Sharing out the kinetic energy in H₆⁵⁺ as a centred pentagon

Nucleus 1 (charge 1) is at (0,0,0); nuclei 2–6 (charge 1) are at height z = 0, 2.5 from the z axis, at azimuths 0°, 72°, …, 288°. They are held fixed. An electron in ℝ³, at distances r₁, …, r₆ from them, has H = −½Δ − 1/r₁ − … − 1/r₆ in atomic units. How well do fragments of fewer than 6 nuclei bound its ground energy E from below?

Bounds are rounded outwards (lower ones down, upper ones up). Gaps, and the percentages of them closed, come from the printed bounds.

The point group D₅h makes the sites within {2–6} equivalent. The distances are
site | to 1 | to 2 | to 3 | to 4 | to 5 | to 6
1 | 0 | 2.5 | 2.5 | 2.5 | 2.5 | 2.5
2 | 2.5 | 0 | 2.94 | 4.76 | 4.76 | 2.94

If H is an average of Hamiltonians with charges on fewer sites, E is at least the average of their ground energies, since H's ground state is a trial state for each of these fragments. If each fragment's weight is shared among its images under D₅h, it's enough to match the total charges 1 on {1} and 5 on {2–6}. Single atoms do best with charge 6 each and the weights 1/6 and 5/6, which gives E ≥ −18. For more sites, a search with linear programs picks weights, and charges in steps of 0.5. Pairs are certified in spheroidal coordinates, larger fragments by Birman–Schwinger.

With nearest-neighbour pairs:
−½Δ − 1.5/r₁ − 5/r₂ (sites 2.5 apart) ≥ −13.101, weight 2/3
−½Δ − 5/r₂ ≥ −12.5, weight 1/3
The charges add up: (2/3)(1.5) = 1 on {1}; (2/3)(5) + (1/3)(5) = 5 on {2–6}. So E ≥ −(2/3)(13.101) − (1/3)(12.5) ≥ −12.901.

With all pairs:
−½Δ − 3/r₁ − 3/r₂ (sites 2.5 apart) ≥ −5.735, weight 1/3
−½Δ − 3/r₂ − 3/r₄ (sites 4.76 apart) ≥ −5.132, weight 2/3
The charges add up: (1/3)(3) = 1 on {1}; (1/3)(3) + (2/3)(6) = 5 on {2–6}. So E ≥ −(1/3)(5.735) − (2/3)(5.132) ≥ −5.333.

With triples:
−½Δ − 2/r₁ − 2/r₂ − 2/r₄ (sites 2.5, 2.5, 4.76 apart) ≥ −3.639, weight 1/2
−½Δ − 2/r₂ − 2/r₃ − 2/r₅ (sites 2.94, 4.76, 4.76 apart) ≥ −3.178, weight 1/2
The charges add up: (1/2)(2) = 1 on {1}; (1/2)(4) + (1/2)(6) = 5 on {2–6}. So E ≥ −(1/2)(3.639) − (1/2)(3.178) ≥ −3.409.

With quadruples:
−½Δ − 1.5/r₁ − 1.5/r₂ − 1.5/r₃ − 1.5/r₅ (sites 2.5, 2.5, 2.5, 2.94, 4.76, 4.76 apart) ≥ −2.988, weight 2/3
−½Δ − 1.5/r₂ − 1.5/r₃ − 1.5/r₄ − 1.5/r₅ (sites 2.94, 4.76, 4.76, 2.94, 4.76, 2.94 apart) ≥ −2.580, weight 1/3
The charges add up: (2/3)(1.5) = 1 on {1}; (2/3)(4.5) + (1/3)(6) = 5 on {2–6}. So E ≥ −(2/3)(2.988) − (1/3)(2.580) ≥ −2.852.

All 6 nuclei together, with 20 Sturmian shells each, give −2.5186 ≤ E ≤ −2.5170 in 2.1 s. Gaps are measured from −2.5170.
fragments | site sets tried | lower | gap/(−E) | previous gap closed | added time
atoms | 2 | −18 | 615% | – | –
nearest-neighbour pairs | 1 | −12.901 | 413% | 33% | 0.3 s
all pairs | 3 | −5.333 | 112% | 73% | 0.2 s
triples | 4 | −3.409 | 35% | 68% | 9.1 s
quadruples | 3 | −2.852 | 13% | 62% | 10 s

By weight, the chosen pairs are 4.01 apart, against 3.40 over all 15 pairs. Searching again without one pair and its equivalents takes −5.333 to −6.652 for {1,2} and −5.601 for {2,4}. The pair bound lets each fragment choose its own state, with these uncertified moments:
state | ⟨−½Δ⟩ | ⟨1/r⟩ at 1 | ⟨1/r⟩ at 2–6
{1,2}, charges 3, 3 | 4.33 | 1.68 | 1.68
{2,4}, charges 3, 3 | 4.50 | – | 1.60
all 6 | 0.57 | 1.00 | 0.417
On average they pay 4.44 of kinetic energy for 9.77 of attraction, where the real state pays 0.57 for 3.1.

The nuclei repel by at least 4.752, so the −3.409 from triples, unlike the atoms' bound, puts this geometry above −0.5, the energy of hydrogen and 5 distant bare nuclei.